Three-index conditions on a few orbitals: pentazole (N₅H), (8e, 7o)

The model geometry is planar C2v, with these bond lengths in Å: N1–N2, N1–N5 1.32; N2–N3, N4–N5 1.27; N3–N4 1.32; N1–H 1.01. Angle: N5–N1–N2 110°. H is the Coulomb Hamiltonian of 8 electrons in the 7 natural orbitals of a ¹A₁ CASSCF/def2-SVP solution, with 14 inner orbitals (8 a₁, 6 b₂) kept full. This finite model is defined by its integrals in double precision, and its lower bounds say nothing about the continuum.

Orbitals (C2v labels; main atomic weights):
1 (b₁): π(N1–N2, N1–N5); N1 2p 68%, N2/N5 2p 31%
2 (a₁): σ(N3–N4); N3/N4 2p 88%
3 (b₁): π(N3–N4); N3/N4 2p 84%
4 (a₂): π(N2–N3, N4–N5); N2/N5 2p 73%, N3/N4 2p 26%
5 (b₁): π*(N–N); N2/N5 2p 61%, N1 2p 24%
6 (a₂): π*(N–N); N3/N4 2p 73%, N2/N5 2p 26%
7 (b₂): σ*(N3–N4); N3/N4 2p 67%, N3/N4 2s 27%

The determinant Φ with occupations |2222000⟩ lies at −272.4873 hartree. E is H's lowest singlet eigenvalue, in millihartree (mEh) from there, and −E will be called the correlation energy. On which orbitals must T1 and T2′ be imposed to mend the DQG lower bound?

Energy bounds are rounded outwards (lower ones down, upper ones up). The gaps and percentages that follow come from the printed numbers.

⟨H⟩ is linear in the one- and two-electron density matrices (the moments), so its minimum under conditions that every state obeys is a lower bound, here certified in interval arithmetic. The minimizing moments are called the optimum. With annihilators a, occupations n = a†a and their total N, ⟨B†B⟩ ≥ 0 for any linear combination B of monomials aa (D), a†a† (Q) or a†a (G). For aaa (T1) or a†aa (T2), the three-electron terms cancel in ⟨B†B + BB†⟩ ≥ 0. T2′ is ⟨B†B + CC†⟩ ≥ 0, where C is of type a†aa and B adds single annihilators to it. The moments are spin-invariant, and obey the sum rules ⟨X(N − 8)⟩ = ⟨XS_z⟩ = 0 for X = 1 or a†a.

Full CI (139 ¹A₁ functions) gives a state Ψ with the leading weights |2222000⟩ 0.909, |2220200⟩ 0.022, |2211110⟩ 0.021, |2202020⟩ 0.011, |2112011⟩ 0.0096, |2022002⟩ 0.0063 and occupations 1.983, 1.975, 1.940, 1.916, 0.090, 0.072, 0.025. Ψ proves E ≤ −108.590 and is numerically exact, so a lower bound's gap to that is its own slack. DQG gives E ≥ −120.95 in 0.07 s, a gap of 12.36 mEh, or 11% of the correlation energy.

Restricted to k orbitals, T1 and T2′ are matrices with one row for each operator, or k(2k² − k + 1) spin-adapted rows. The DQG optimum, with (uncertified) occupations 1.977, 1.970, 1.932, 1.904, 0.103, 0.084, 0.030, violates them by over 10⁻⁵ on 4 of the 21 pairs, 24 of the 35 triples and 35 of the 35 quadruples of orbitals. An eigenvalue is the least value of a condition's mean square over B with coefficients of norm 1. Each line below adds the conditions on one of the most violated sets to DQG, or on all sets of a size at once, as separate matrices.
orbitals | rows | lowest eigenvalue | E ≥ | DQG gap closed
{3,7} | 14 | −0.0033 | −120.90 | 0.4%
{3,5} | 14 | −0.00082 | −120.94 | 0.1%
{3,5,7} | 48 | −0.0050 | −120.70 | 2.0%
{3,6,7} | 48 | −0.0046 | −120.83 | 1.0%
{2,3,7} | 48 | −0.0044 | −119.46 | 12%
{3,4,5,6} | 116 | −0.011 | −119.42 | 12%
{2,4,5,7} | 116 | −0.0098 | −119.53 | 11%
{1,4,5,6} | 116 | −0.0073 | −119.89 | 8.6%
{2,3,6,7} | 116 | −0.0069 | −117.89 | 25%
all pairs | 294 | – | −120.80 | 1.2%
all triples | 1680 | – | −118.32 | 21%
all quadruples | 4060 | – | −115.06 | 48%

Now grow the best of those quadruples, 2 [σ(N3–N4)], 3 [π(N3–N4)], 6 [π*(N–N)] and 7 [σ*(N3–N4)], by adding each time the orbital that exposes the lowest eigenvalue. The DQG optimum violates T1 on the set. Take B₁ = a₇↑a₃↓a₃↑ and B₂ = a₇↑a₂↓a₂↑ (braces are anticommutators).
rounded mean of | Ψ | DQG
{B₁†, B₁} = n₃↑n₃↓n₇↑ + (1−n₃↑)(1−n₃↓)(1−n₇↑) = 1 − n₃↑ − n₃↓ − n₇↑ + n₃↑n₃↓ + n₃↑n₇↑ + n₃↓n₇↑ | 0.0206 | 0.0160
{B₂†, B₂} = n₂↑n₂↓n₇↑ + (1−n₂↑)(1−n₂↓)(1−n₇↑) | 0.0003 | −0.0004
{B₁†, B₂} = [n₇↑ + (1−n₇↑)]a†₃↑a†₃↓a₂↓a₂↑ = a†₃↑a†₃↓a₂↓a₂↑ | 0.0022 | 0.0070
The last column's −0.0004 for B₂ is already impossible, and the cross term makes it worse. For B = B₁ − 2B₂, ⟨B†B + BB†⟩ = 0.0160 − 4×0.0004 − 4×0.0070 = −0.0136, against 0.0130 in Ψ.
The DQG optimum violates T2′ on the set. Take B₁ = a†₆↓a₇↑a₃↑ and B₂ = a†₇↓a₇↑a₂↑.
rounded mean of | Ψ | DQG
{B₁†, B₁} = n₃↑(1−n₆↓)n₇↑ + (1−n₃↑)n₆↓(1−n₇↑) = n₆↓ − n₃↑n₆↓ + n₃↑n₇↑ − n₆↓n₇↑ | 0.0260 | 0.0248
{B₂†, B₂} = n₂↑n₇↑(1−n₇↓) + (1−n₂↑)(1−n₇↑)n₇↓ | 0.0008 | −0.0003
{B₁†, B₂} = −[n₇↑ + (1−n₇↑)]a†₃↑a†₇↓a₆↓a₂↑ = −a†₃↑a†₇↓a₆↓a₂↑ | −0.0042 | −0.0083
The last column's −0.0003 for B₂ is already impossible, and the cross term makes it worse. For B = B₁ + 2B₂, ⟨B†B + BB†⟩ = 0.0248 − 4×0.0003 − 4×0.0083 = −0.0096, against 0.0124 in Ψ. With 116 rows on {2,3,6,7} (0.09 s), E ≥ −117.89: 25% of the DQG gap is closed.

Adding orbital 1, 4 or 5 would expose an eigenvalue of −0.0040, −0.0055 or −0.0060, so 5 [π*(N–N)] is next. The previous optimum violates T1 on the enlarged set. For B = a₇↑a₅↑a₂↑, {B†, B} = n₂↑n₅↑n₇↑ + (1−n₂↑)(1−n₅↑)(1−n₇↑) = 1 − n₂↑ − n₅↑ − n₇↑ + n₂↑n₅↑ + n₂↑n₇↑ + n₅↑n₇↑ has the rounded mean 0.000 in Ψ, but −0.003 in that optimum.
The previous optimum violates T2′ on the enlarged set. Take B₁ = a†₆↓a₅↑a₃↑ and B₂ = a†₅↓a₆↑a₃↑.
rounded mean of | Ψ | optimum
{B₁†, B₁} = n₃↑n₅↑(1−n₆↓) + (1−n₃↑)(1−n₅↑)n₆↓ = n₆↓ + n₃↑n₅↑ − n₃↑n₆↓ − n₅↑n₆↓ | 0.0406 | 0.0349
{B₂†, B₂} = n₃↑(1−n₅↓)n₆↑ + (1−n₃↑)n₅↓(1−n₆↑) | 0.0079 | 0.0048
{B₁†, B₂} = −[n₃↑ + (1−n₃↑)]a†₅↑a†₅↓a₆↓a₆↑ = −a†₅↑a†₅↓a₆↓a₆↑ | −0.0150 | −0.0169
In the last column the cross term's size exceeds the Cauchy–Schwarz limit √(0.0349×0.0048) = 0.0129. For B = B₁ + 2B₂, ⟨B†B + BB†⟩ = 0.0349 + 4×0.0048 − 4×0.0169 = −0.0135, against 0.0122 in Ψ. With 230 rows on {2,3,5,6,7} (0.1 s), E ≥ −116.72: 34% of the DQG gap is closed.

Adding orbital 1 or 4 would expose an eigenvalue of −0.0033 or −0.0083, so 4 [π(N2–N3, N4–N5)] is next. The previous optimum violates T1 on the enlarged set. Take B₁ = a₄↓a₄↑a₃↑, B₂ = a₆↑a₅↑a₄↓ and B₃ = a₆↓a₆↑a₃↑.
rounded mean of | Ψ | optimum
{B₁†, B₁} = n₃↑n₄↑n₄↓ + (1−n₃↑)(1−n₄↑)(1−n₄↓) = 1 − n₃↑ − n₄↑ − n₄↓ + n₃↑n₄↑ + n₃↑n₄↓ + n₄↑n₄↓ | 0.9270 | 0.9319
{B₂†, B₂} = n₄↓n₅↑n₆↑ + (1−n₄↓)(1−n₅↑)(1−n₆↑) | 0.0058 | 0.0075
{B₃†, B₃} = n₃↑n₆↑n₆↓ + (1−n₃↑)(1−n₆↑)(1−n₆↓) | 0.0073 | 0.0070
{B₁†, B₂} = [n₄↓ + (1−n₄↓)]a†₃↑a†₄↑a₆↑a₅↑ = a†₃↑a†₄↑a₆↑a₅↑ | −0.0479 | −0.0503
{B₁†, B₃} = [n₃↑ + (1−n₃↑)]a†₄↑a†₄↓a₆↓a₆↑ = a†₄↑a†₄↓a₆↓a₆↑ | −0.0681 | −0.0809
{B₂†, B₃} = −[n₆↑ + (1−n₆↑)]a†₄↓a†₅↑a₆↓a₃↑ = −a†₄↓a†₅↑a₆↓a₃↑ | 0.0057 | 0.0069
For B = B₁ − 5B₂ + 12B₃, the last column gives ⟨B†B + BB†⟩ = 0.9319 + 25×0.0075 + 144×0.0070 + 10×0.0503 − 24×0.0809 − 120×0.0069 = −0.1392, against 0.2838 in Ψ.
The previous optimum violates T2′ on the enlarged set. Take B₁ = a†₅↓a₇↓a₇↑ and B₂ = a†₄↑a₇↑a₂↑.
rounded mean of | Ψ | optimum
{B₁†, B₁} = (1−n₅↓)n₇↑n₇↓ + n₅↓(1−n₇↑)(1−n₇↓) = n₅↓ − n₅↓n₇↑ − n₅↓n₇↓ + n₇↑n₇↓ | 0.0510 | 0.0529
{B₂†, B₂} = n₂↑(1−n₄↑)n₇↑ + (1−n₂↑)n₄↑(1−n₇↑) | 0.0006 | −0.0002
{B₁†, B₂} = −[n₇↑ + (1−n₇↑)]a†₄↑a†₇↓a₅↓a₂↑ = −a†₄↑a†₇↓a₅↓a₂↑ | −0.0038 | −0.0063
The last column's −0.0002 for B₂ is already impossible, and the cross term makes it worse. For B = B₁ + 5B₂, ⟨B†B + BB†⟩ = 0.0529 − 25×0.0002 − 10×0.0063 = −0.0151, against 0.0280 in Ψ. With 402 rows on {2,3,4,5,6,7} (0.3 s), E ≥ −113.57: 60% of the DQG gap is closed.

Orbital 1 [π(N1–N2, N1–N5)] comes last. With 644 rows on {1,2,3,4,5,6,7} (0.5 s), E ≥ −109.173: 95% of the DQG gap is closed, and 0.583 mEh (0.54% of the correlation energy) is left.

Leaving one orbital out loses part of the full gain, from DQG to T1 and T2′ on all orbitals:
orbital | occupation in Ψ | E ≥ | share of the full gain lost
1 [π(N1–N2, N1–N5)] | 1.983 | −113.57 | 37%
2 [σ(N3–N4)] | 1.975 | −113.79 | 39%
3 [π(N3–N4)] | 1.940 | −117.35 | 69%
4 [π(N2–N3, N4–N5)] | 1.916 | −115.76 | 56%
5 [π*(N–N)] | 0.090 | −115.65 | 55%
6 [π*(N–N)] | 0.072 | −117.29 | 69%
7 [σ*(N3–N4)] | 0.025 | −113.79 | 39%

So 6 of the 7 orbitals, with 62% of the rows, bring 63% of what all 7 gain.